The monomer–dimer gas on the bilayer square lattice with two types of bond

The infinite bilayer square lattice has sites A and B in each cell (r₁,r₂). With a bare letter meaning cell 0, the bonds of type 1 are the translates of A–A(1,0), A–A(0,1) and A–B; those of type 2 are the translates of B–B(1,0) and B–B(0,1). Dimers cover bonds, no two sharing a site, with activity 2z on type 1 and z on type 2, where z = 1/2. Bound the pressure p = lim (ln Z)/N per site.

Bounds are rounded outwards (lower ones down, upper ones up). Gaps and percentages come from the printed numbers.

By Heilmann–Lieb the matching polynomial's roots are real, with squares x ≤ 4×8 = 32, as a path continues along bonds of total weight at most 8. So p is the mean of g(x) = ½ ln(1 + (1/2)x), whose derivatives alternate in sign. By Godsil, ⟨xᵏ⟩ counts closed walks of length 2k on the tree of self-avoiding paths, each outward step weighted by its activity over z.

From A, the paths of 1, 2, … steps weigh 10, 72, 488, 3064, 19352, and the closed walks of 2, 4, … steps 10, 10² + 4×2×8 + 2×4 = 172, 10³ + 2×10×72 + 4×2×8² + 2×4² + 488 = 3472, then 75728 and 1729128.
From B, the paths of 1, 2, … steps weigh 6, 36, 252, 1708, 11460, and the closed walks of 2, 4, … steps 6, 6² + 2×8 + 4×5 = 72, 6³ + 2×6×36 + 2×8² + 4×5² + 252 = 1128, then 20596 and 415088.
With four rings of 4 bonds per cell, of total weight 33, the mean first departs from that on the tree of all non-reversing paths at k = 4: 48294 − 8×33/2 = 48162.

For k = 0, 1, …, the moments mₖ = ⟨xᵏ⟩ begin 1, 8, 122, 2300, 48162, 1072108, 24818312, 590124424. The means of (32 − x)xᵏ begin 24, 134, 1604, 25438, 469076, 9489144.

A Gauss, Radau or Lobatto rule replaces the spectrum by a few weighted nodes with the same moments up to order K, fixing none, one or both ends of x's range as nodes. The others are the roots of a polynomial that is orthogonal under the weight which vanishes at those ends. The rule integrates a Hermite interpolant of g, whose remainder has one sign, so rules with a node at 0 give lower bounds and the others upper bounds.
K = 1: Lobatto gives (3/4) g(0) + (1/4) g(32), so p ≥ 0.354.
   Gauss gives g(8), so p ≤ 0.805.
K = 2: Radau gives (29/61) g(0) + (32/61) g(61/4), so p ≥ 0.565.
   Radau gives (288/317) g(67/12) + (29/317) g(32) ≈ 0.60544 + 0.12959, so p ≤ 0.736.
K = 3: Lobatto gives 0.4002 g(0) + 0.5589 g(802/67) + 0.04094 g(32) ≈ 0 + 0.543 + 0.058, so p ≥ 0.601.
   Gauss, from the roots of 29x² − 662x + 1758, gives 0.7045 g(3.068) + 0.2955 g(19.76) ≈ 0.328 + 0.353, so p ≤ 0.681.
K = 4: Radau, from the roots of 879x² − 26174x + 146441, gives 0.30242 g(0) + 0.50955 g(7.468) + 0.18803 g(22.31) ≈ 0 + 0.3961 + 0.2348, so p ≥ 0.630.
   Radau, from the roots of 5135x² − 98894x + 208969, gives 0.6332 g(2.416) + 0.3476 g(16.84) + 0.01923 g(32) ≈ 0.251 + 0.390 + 0.027, so p ≤ 0.668.
K = 5: Lobatto, from the roots of 208969x² − 5513408x + 26326515, gives 0.2709 g(0) + 0.48907 g(6.2605) + 0.2309 g(20.12) + 0.009101 g(32) ≈ 0 + 0.3468 + 0.2775 + 0.0129, so p ≥ 0.637.
   Gauss, from the roots of 44287x³ − 1625644x² + 14384189x − 18605044, gives 0.5091 g(1.555) + 0.3595 g(11.35) + 0.13143 g(23.804) ≈ 0.1464 + 0.3412 + 0.1681, so p ≤ 0.656.

Gaps are relative to the last row's midpoint, p ≈ 0.648, and some odd K are skipped.
K | p ≥ | p ≤ | gap/p
6 | 0.6438 | 0.6531 | 1.4%
7 | 0.6452 | 0.6501 | 0.76%
8 | 0.6469 | 0.6494 | 0.39%
10 | 0.64771 | 0.64842 | 0.11%
12 | 0.64793 | 0.64815 | 0.034%
These rules and 12 exact moments took 1 s. The Mayer series begins 2 − 61/8 + 575/12 − 24081/64 ≈ −334.0, with growing terms. At K = 8, knowing only x ≤ 64 gives p ≤ 0.6498, and having no ceiling p ≤ 0.6501, which multiply the gap by 1.2 and 1.3.

The covered share of the sites is ρ = ⟨zx/(1 + zx)⟩. Its derivatives in x alternate too, and the rules without the top node are Padé approximants. These are the first few.
ρ ≤ 8z/(1 + 8z) = 0.8000
ρ ≥ 32z/(4 + 61z) ≥ 0.4637
ρ ≤ (232z + 1758z²)/(29 + 662z + 1758z²) ≤ 0.6949
ρ ≥ (7032z + 102154z²)/(879 + 26174z + 146441z²) ≥ 0.5744
ρ ≤ (354296z + 7602138z² + 18605044z³)/(44287 + 1625644z + 14384189z² + 18605044z³) ≤ 0.6496
K = 12 gives 0.6237 ≤ ρ ≤ 0.6252. The Bethe approximation, which ignores rings, gives p ≈ 0.6469, and that lies 0.16% of p below the lower bound.